Sharing the kinetic energy among the terms of the potential 4r + r⁴

In the continuum in three dimensions, H = −∇² + V(r) (ħ = 1, mass ½), with V(r) = 4r + r⁴. Bound the lowest level E for ℓ = 1, ℓ = 3 and ℓ = 5 by splitting H into two one-term problems. Errors, in brackets, are relative to the kinetic energy.

Bounds are rounded outwards (lower ones down, upper ones up), and the scaled levels ε are rounded down. Errors come from the printed numbers.

Give each term a share x of T = −∇². The lowest level of a sum is at least the sum of the lowest levels, which by scaling are 4^(2/3) x^(1/3) ε for 4r and x^(2/3) ε for r⁴. Each ε is the level for coefficients of unit size. It depends on λ, where the centrifugal term is (λ² − ¼)/r². Validated node counts bound ε from below. The best shares make ⟨T⟩ equal in the pieces' own ground states. Next, λ²/r² can have its own shares y, so that a piece's kinetic part is proportional to x(−d²/dr² − 1/(4r²)) + yλ²/r², and its own λ is λ√(y/x). The best y make the pieces agree on ⟨1/r²⟩ too. Moments are uncertified, as is a piece's slack, which is its energy in the true state minus its lowest level. Errors are measured from the middle of the true level's interval.

For ℓ = 1, λ = 1.5, and the true level has 11.34714 < E < 11.34715, ⟨T⟩ ≈ 5.53 and ⟨1/r²⟩ ≈ 1.44. With ε = 3.36125 and 7.10844, equal shares give 6.723 + 4.478, or E ≥ 11.20 (2.7%), and ⟨T⟩ ≈ 4.48 and 5.97. Shares 0.366 and 0.634 give 6.0585 + 5.2461, or E ≥ 11.304 (0.78%), with ⟨T⟩ ≈ 5.52 and 5.52, and ⟨1/r²⟩ ≈ 1.55 and 1.37. With both kinds of share:
term | x | y | own λ | ε | level | ⟨1/r²⟩ | share of slack
4r | 0.29 | 0.422 | 1.8095 | 3.64698 | 6.0828 | 1.44 | 73%
r⁴ | 0.71 | 0.578 | 1.3534 | 6.59435 | 5.2482 | 1.44 | 27%
This sums to E ≥ 11.331 (0.29%), so y removes 63% of the error. The radial function r exp(−½(r/b)²) has ⟨H⟩ ≈ 2.5/b² + 6.01802b + 8.75b⁴. At b = 0.671 that is 5.5526 + 4.0381 + 1.7738, so E ≤ 11.365 (0.32%). The radial function r exp(−½(r/b)^2.2) has ⟨H⟩ ≈ 3.023014/b² + 5.5013b + 5.8655b⁴. At b = 0.739 that is 5.53543 + 4.06546 + 1.74937, so E ≤ 11.3503 (0.057%).

For ℓ = 3, λ = 3.5, and the true level has 20.37881 < E < 20.37882, ⟨T⟩ ≈ 10.9 and ⟨1/r²⟩ ≈ 0.676. With ε = 5.05092 and 14.9234, equal shares give 10.102 + 9.401, or E ≥ 19.50 (8.1%), and ⟨T⟩ ≈ 6.73 and 12.5. Shares 0.242 and 0.758 give 7.9314 + 12.4064, or E ≥ 20.337 (0.38%), with ⟨T⟩ ≈ 10.9 and 10.9, and ⟨1/r²⟩ ≈ 0.714 and 0.664. With both kinds of share:
term | x | y | own λ | ε | level | ⟨1/r²⟩
4r | 0.16 | 0.269 | 4.5382 | 5.82186 | 7.96419 | 0.676
r⁴ | 0.84 | 0.731 | 3.2650 | 13.9362 | 12.40692 | 0.676
This sums to E ≥ 20.3711 (0.071%), so y removes 82% of the error. The radial function r³ exp(−½(r/b)^2.3) has ⟨H⟩ ≈ 6.29437/b² + 7.01453b + 12.44914b⁴. At b = 0.759 that is 10.92619 + 5.32403 + 4.13149, so E ≤ 20.3818 (0.027%).

For ℓ = 5, λ = 5.5, and the true level has 30.24910 < E < 30.24911, ⟨T⟩ ≈ 17.1 and ⟨1/r²⟩ ≈ 0.467. With ε = 6.49301 and 23.9406, equal shares give 12.99 + 15.08, or E ≥ 28.0 (13%), and ⟨T⟩ ≈ 8.66 and 20.1. Shares 0.181 and 0.819 give 9.2551 + 20.9568, or E ≥ 30.211 (0.22%), with ⟨T⟩ ≈ 17.0 and 17.1, and ⟨1/r²⟩ ≈ 0.486 and 0.463. With both kinds of share:
term | x | y | own λ | ε | level | ⟨1/r²⟩
4r | 0.11 | 0.196 | 7.3417 | 7.69086 | 9.28565 | 0.467
r⁴ | 0.89 | 0.804 | 5.2275 | 22.6521 | 20.95890 | 0.467
This sums to E ≥ 30.2445 (0.027%), so y removes 88% of the error. The radial function r⁵ exp(−½(r/b)^2.3) has ⟨H⟩ ≈ 9.488227/b² + 8.31084b + 22.60885b⁴. At b = 0.746 that is 17.04933 + 6.19989 + 7.00219, so E ≤ 30.2515 (0.014%).